Where are the electrons of Mo³⁸⁺?

Mo³⁸⁺ (beryllium-like molybdenum) has 4 electrons and a fixed nucleus, with H = Σᵢ(−½∇ᵢ² − 42/rᵢ) + W (continuum, nonrelativistic, atomic units), where W sums 1/rᵢⱼ over 6 pairs. Let n count the electrons within R of the nucleus. Bound ⟨n⟩ in an exact ground state, of energy E, for R = 0.071 and 0.14 bohr.

Bounds are rounded outwards (lower ones down, upper ones up). The gap and percentages come from the printed numbers.

The Hartree–Fock determinant 1s² 2s² ¹S gives E ≤ −2139.8. So for any number t, a lower bound L on H + tn gives, in the ground state, t⟨n⟩ ≥ L − E ≥ L + 2139.8. Smearing the 4 electrons to Gaussians of width s lowers their repulsion, and their difference from a screening charge (charges q shaped like exp(−r²/a²)) has a positive Coulomb energy. Dropping that square gives Onsager's inequality W ≥ Σᵢu(rᵢ) − D, with u(r) = maxₛ[Σq erf(r/√(a² + s²))/r − 1/(√(2π)s)] and D = ΣΣqq′/√(π(a² + a′²)). That leaves independent electrons, whose lowest levels we add up. At t = 0, (q, a) = (1.8, 0.041), (2.13, 0.14) gives D ≤ 74.12 (the unrounded sum of self-energies near 31.5, 12.9 and a cross term near 29.7). At a few radii, with one term for each Gaussian and the smeared electron's self-energy last, adding the terms as rounded:

r | best s | u(r) | screened charge 42 − ru
0.02 | 0.031 | 37.6 + 16.7 − 12.9 = 41.4 | 41.2
0.05 | 0.041 | 28.0 + 15.9 − 9.7 = 34.2 | 40.3
0.1 | 0.068 | 16.7 + 13.6 − 5.9 = 24.4 | 39.6
0.2 | 0.12 | 8.8 + 9.3 − 3.3 = 14.8 | 39.0

Lower bounds on the filled levels of −½∇² − 42/r + u are 1s² −844.41, 2s² −199.99, so E ≥ −2088.80 − 74.12 ≥ −2163.0. That gap, 23.2 or 1.1% of the upper bound's size, gets divided by t, so t can't be small, while a large t distorts the atom.

The term tn is a barrier of radius R for t > 0, which bounds the count from below, and a well for t < 0, which bounds it from above. The screening is refitted each time. The table has the best t of a round series, and, if that gives information, a smaller and a larger one.

R | t | L | count
0.071 | 150 | −1866.7 | ≥ 1.82
0.071 | 300 | −1578.9 | ≥ 1.86
0.071 | 700 | −936.5 | ≥ 1.71
0.071 | −70 | −2315.1 | ≤ 2.51
0.071 | −150 | −2505.0 | ≤ 2.44
0.071 | −300 | −2893.0 | ≤ 2.52
0.14 | 50 | −2019.5 | ≥ 2.40
0.14 | 100 | −1886.3 | ≥ 2.53
0.14 | 200 | −1645.2 | ≥ 2.47
0.14 | −70 | −2399.7 | ≤ 3.72
0.14 | −150 | −2691.2 | ≤ 3.68
0.14 | −300 | −3258.0 | ≤ 3.73

For the barrier of height 300 and radius 0.071, (q, a) = (1.79, 0.044), (2.16, 0.16) gives D ≤ 66.98 and, per electron, the lower bounds 1s² −574.32, 2s² −181.62, so H + tn ≥ −1511.88 − 66.98 ≥ −1578.9. Hence ⟨n⟩ ≥ (−1578.9 + 2139.8)/300 ≥ 1.86.

For the well of depth 150 and radius 0.071, (q, a) = (1.97, 0.04), (2, 0.11) gives D ≤ 91.20 and, per electron, the lower bounds 1s² −979.52, 2p² −227.37, so H + tn ≥ −2413.78 − 91.20 ≥ −2505.0. Hence ⟨n⟩ ≤ (−2505.0 + 2139.8)/(−150) ≤ 2.44.

Taking the best rows, and that the count lies between 0 and 4:

R | subshells with ⟨r⟩ < R | determinant's count | certified count | enclosed charge 42 − ⟨n⟩
0.071 | 1s | 2.00 | 1.86 to 2.44 | 39.56 to 40.14
0.14 | 1s | 2.96 | 2.53 to 3.68 | 38.32 to 39.47

The intervals span 29% and 39% of the determinant's counts. On average at most 1.47 electrons lie beyond 0.14 bohr, and at least 0.32 do.